Two-dimensional H at 6 bohr from a hard wall, odd in x: bounding the mean square of z from both sides by a moment bootstrap

An electron moves in the xz plane at distance r from a nucleus of charge 1 fixed at the origin. A hard wall confines it to z ≥ −6. E is the lowest level that is odd in x. In atomic units
  H = −∇²/2 + V, with V = −1/r.
Take it as known from a trial state that E ≤ −0.221319. The trial state's other means are not bounds, however. The task is to bound the mean square of z in the exact state, without a basis set.

The configurations are |z| ≤ r with z ≥ −6. The lowest state is unique and has no nodes beyond those that its symmetry forces, so it is χ times a function of r and z, where χ = x. As ∇²χ = 0, ∇²(χf) = χΔf, where Δf = ∇²f + 2∇χ·∇f/χ. Then
  |∇r|² = 1, |∇z|² = 1, ∇r·∇z = z/r, Δr = 3/r, Δz = 0.
The quantity to bound is the mean of O = z². In the trial state, which comes from a large variational calculation, this mean is about 2.59 (computed).

Let ψ be the lowest state, ⟨X⟩ the mean of X with weight |ψ|², and g = ∇ ln(ψ/χ). For any function f, ⟨f(H − E)⟩ = 0, which after integrating by parts reads
  ⟨f|g|²/2 + f(V − E) − Δf/4⟩ = 0.
For any vector field Y, integrating by parts gives
  ⟨Y·g + div Y/2⟩ = 0,
where div includes the weight |χ|², so that div(h∇v) = ∇h·∇v + hΔv. Here Y and ∇f must stay bounded near the charges, have no jumps, and grow at most like a power, so that no boundary term is left. The bootstrap keeps a few of these identities, forgets that they come from a wave function, and allows any probability distribution of the configuration and of g that satisfies them. The bound is the most extreme mean of any allowed distribution. An identity that this distribution already satisfies can't improve it alone. One that it violates may not either, if other distributions tie with it. To prove a bound, add the identities with multipliers, so that f and Y become sums. Completing the square in g gives
  ⟨f(V − E) − Δf/4 + div Y/2 − |Y|²/(2f)⟩ ≤ 0, provided that f ≥ 0.
As f ≥ 0, this stays true with E raised to −0.221319. Call the function in these brackets U. Then if O + U ≥ C everywhere, ⟨O⟩ ≥ C, and if O − U ≤ C everywhere, ⟨O⟩ ≤ C. “Proved” means that this was verified rigorously for all configurations by Bernstein subdivision. Proved bounds are rounded outwards. Limits are for ε → 0⁺, and a vanishing probability can still add to a mean that is large there. The distributions are rounded, so they meet even the kept identities only to within about 3% of their terms.

Each round scans a list of 26 simple identities for single additions, taking each f with its matching Y. It also looks for groups, by adding all the identities up to some degree and, if they gain, dropping the least useful in turn. It sets aside additions that gain too little, are numerically doubtful, or would bring more than 6 new identities or 14 in all. Of the rest it keeps the one with the largest estimate of ln(old gap/new gap)/(n + 1), even if another has a better bound. Here n is the number of identities added, and the gap is to the trial state's mean of O. Any other additions shown are picked afterwards, and only if their bounds are worse and don't nearly tie. The tests on the distributions also come afterwards, and play no part in the choice.

First the lower bound. Start with (1) and (2):
  (1) f = 1: ⟨|g|²⟩/2 − ⟨1/r⟩ − E = 0.
  (2) Y = ∇r: ⟨∇r·g⟩ + 3⟨1/r⟩/2 = 0.
These alone give nothing beyond the range of O itself (computed).

Round 1. Some of the candidate identities:
  (3) Y = z∇z: ⟨z∇z·g⟩ + 1/2 = 0.
  (4) f = r: ⟨r|g|²⟩/2 − 3⟨1/r⟩/4 − 1 − E⟨r⟩ = 0.
  (5) Y = ∇z: ⟨∇z·g⟩ = 0.
  (6) f = r²: ⟨r²|g|²⟩/2 − 2 − ⟨r⟩ − E⟨r²⟩ = 0.
  (7) Y = r²∇r: ⟨r²∇r·g⟩ + 5⟨r⟩/2 = 0.
Adding identities to those kept so far would give (computed):
  (3) and (4): ⟨O⟩ ≥ 0.96
  (5): no gain (meaning under about 1% of what is left to gain)
  (6) and (7): no gain
Keep (3) and (4). Leaving one of them out would give, for example (computed):
  (4) alone: no gain
With f = 73 + 0.2r and Y = 50∇r + 2.6z∇z, ⟨O⟩ ≥ 0.95 is proved.
The allowed distribution with the smallest ⟨O⟩ is about this one (computed), which no wave function has:
  probability 0.489 at r = 1.4, z = −1.4 (along −z), with g = −0.682∇r + 0.05∇z
  probability 0.42 at r = 4.4, z = 0 (at 90° to +z), with g = −0.677∇r
  probability 0.091 at r = 4.5, z = 0 (at 90° to +z), with g = −0.677∇r

Round 2. Some of the candidate identities, tested on this distribution with E = −0.221319:
  (8) f = z²: ⟨z²|g|²⟩/2 − 1/2 − ⟨z²/r⟩ − E⟨z²⟩ = 0.
    Here the left side is 0.257 − 0.500 − 0.685 + 0.212 ≈ −0.716.
  (9) Y = z²∇r: ⟨z²∇r·g⟩ + 5⟨z²/r⟩/2 = 0.
    Here the left side is −0.70 + 1.71 ≈ 1.01.
  (5) as above.
    Here the left side is 0.358.
  (10) f = z: ⟨z|g|²⟩/2 − ⟨z/r⟩ − E⟨z⟩ = 0.
    Here the left side is −0.183 + 0.489 − 0.152 ≈ 0.154.
  (11) Y = z∇r: ⟨z∇r·g⟩ + 2⟨z/r⟩ = 0.
    Here the left side is 0.501 − 0.978 ≈ −0.477.
Adding identities to those kept so far would give (computed):
  (8) and (9): ⟨O⟩ ≥ 1.88
  (5): no gain
  (10) and (11): no gain
Keep (8) and (9). Leaving one of them out would give, for example (computed):
  (8) alone: no gain
With f = 299.7 + 0.03r + 2.94z² and Y = (200 + 3z²)∇r + 7.3z∇z, ⟨O⟩ ≥ 1.86 is proved.
The allowed distribution with the smallest ⟨O⟩ is about this one (computed), which no wave function has:
  probability 0.408 at r = 4, z = 0 (at 90° to +z), with g = −0.667∇r
  probability 0.34 at r = 1.34, z = 1.34 (along +z), with g = −0.673∇r − 0.032∇z
  probability 0.17 at r = 3.8, z = 0 (at 90° to +z), with g = −0.667∇r
  probability 0.073 at r = 1.3, z = −1.3 (along −z), with g = −0.673∇r + 0.031∇z
  probability 0.009 at r = 11, z = 11 (along +z), with g = −0.859∇r − 0.12∇z

Round 3. Some of the candidate identities, tested on this distribution with E = −0.221319:
  (12) Y = r∇z: ⟨r∇z·g⟩ + ⟨z/r⟩/2 = 0.
    Here the left side is −0.351 + 0.138 ≈ −0.213.
  (13) f = rz²: ⟨rz²|g|²⟩/2 − ⟨r⟩/2 − 7⟨z²/r⟩/4 − ⟨z²⟩ − E⟨rz²⟩ = 0.
    Here the left side is 5.98 − 1.46 − 1.14 − 1.82 + 2.87 ≈ 4.43.
  (14) Y = rz²∇r: ⟨rz²∇r·g⟩ + 3⟨z²⟩ = 0.
    Here the left side is −12.4 + 5.5 ≈ −6.9.
  (5) as above.
    Here the left side is −0.197.
Adding identities to those kept so far would give (computed):
  (12): no gain
  (13) and (14): ⟨O⟩ ≥ 2.14
  (5): no gain
Keep (13) and (14). Leaving one of them out would give, for example (computed):
  (13) alone: ⟨O⟩ ≥ 2.13
With f = 314.8 + 0.12r − 1.7z² + 0.05rz² and Y = (210 + 0.3z² − 0.03rz²)∇r + 3.3z∇z, ⟨O⟩ ≥ 2.11 is proved.
The allowed distribution with the smallest ⟨O⟩ is about this one (computed), which no wave function has:
  probability 0.7891 at r = 2.03, z = 0.03 (at 89° to +z), with g = −0.667∇r − 0.00031∇z
  probability 0.21 at r = 3.16, z = −3.16 (along −z), with g = −0.707∇r + 0.035∇z
  probability 0.0007 at r = 3, z = 3 (along +z), with g = −0.703∇r − 0.033∇z
  probability 0.0002 at r = 15, z = 15 (along +z), with g = −1.71∇r − 0.48∇z
  probability 1.3ε at r = 1/ε, z = 0 (far away, at 90° to +z), with g = 0
  probability 0.035ε³ at r = 1/ε, z = 1/ε (far away, along +z), with g = 0.6∇r

Round 4. Some of the candidate identities, tested on this distribution with E = −0.221319:
  (6) as above.
    Here the left side tends to +∞.
  (5) as above.
    Here the left side is 0.147.
  (10) as above.
    Here the left side is −0.170 + 0.197 − 0.140 ≈ −0.113.
  (11) as above.
    Here the left side is 0.468 − 0.395 ≈ 0.073.
  (15) Y = rz∇z: ⟨rz∇z·g⟩ + ⟨r⟩/2 + ⟨z²/r⟩/2 = 0.
    Here the left side is −1.66 + 1.79 + 0.33 ≈ 0.46.
  (16) Y = r∇r: ⟨r∇r·g⟩ + 2 = 0.
    Here the left side is −1.57 + 2.00 ≈ 0.43.
Adding identities to those kept so far would give (computed):
  (5): no gain
  (10) and (11): no gain
  (6) and (15): ⟨O⟩ ≥ 2.31
  (11): no gain
  (16): ⟨O⟩ ≥ 2.16
Keep (6) and (15). Leaving one of them out would give, for example (computed):
  (6) alone: ⟨O⟩ ≥ 2.18
  (15) alone: ⟨O⟩ ≥ 2.17
With f = 228.97 − 1.3r + 0.03r² − 6.4z² + 0.5rz² and Y = (152 − 3.5z² + 0.2rz²)∇r + (1.6rz − 4.605z)∇z, ⟨O⟩ ≥ 2.29 is proved.

Now the upper bound. Start with (1) and (2).
No bound is found with these alone, so the search first adds (8) and (9).
With f = 74.9 + 6.8z² and Y = (50 + 2.6z²)∇r, ⟨O⟩ ≤ 3.52 is proved.
The allowed distribution with the largest ⟨O⟩ is about this one (computed), which no wave function has:
  probability 0.608 at r = 1/ε, z = 0 (far away, at 90° to +z), with g = −0.668∇r
  probability 0.26 at r = 0.86, z = −0.86 (along −z), with g = −0.65∇r
  probability 0.11 at r = 0.8, z = 0.8 (along +z), with g = −0.652∇r
  probability 0.022 at r = 12, z = 12 (along +z), with g = −0.403∇r

Round 1. Some of the candidate identities, tested on this distribution with E = −0.221319:
  (3) as above.
    Here the left side is −0.309 + 0.500 ≈ 0.191.
  (5) as above.
    Here the left side is 0.0884.
  (11) as above.
    Here the left side is −0.018 − 0.256 ≈ −0.274.
  (10) as above.
    Here the left side is −0.007 + 0.128 + 0.028 ≈ 0.149.
Adding identities to those kept so far would give (computed):
  (3): ⟨O⟩ ≤ 3.18
  (5): no gain
  (11): no gain
  (10) and (11): no gain
Keep (3). With f = 29.8 + 9.11z² and Y = (20 + 4.3z²)∇r + 3z∇z, ⟨O⟩ ≤ 3.21 is proved.

Round 2. Adding identities to those kept so far would give (computed):
  (6), (7), (13) and (14): ⟨O⟩ ≤ 2.84
  (5): no gain
  (11): no gain
Keep (6), (7), (13) and (14). Leaving one of them out would give, for example (computed):
  (6), (7) and (13) alone: ⟨O⟩ ≤ 3.05
  (6), (13) and (14) alone: ⟨O⟩ ≤ 3.04
With f = 0.000003 + 0.797r² + 2.41z² + 1.053rz² and Y = (0.009 + 0.53r² + 1.68z² + 0.7rz²)∇r − 0.1z∇z, ⟨O⟩ ≤ 2.85 is proved.
One more round was tried, but did not end in a better proved bound.

Together, 2.29 ≤ ⟨O⟩ ≤ 2.85.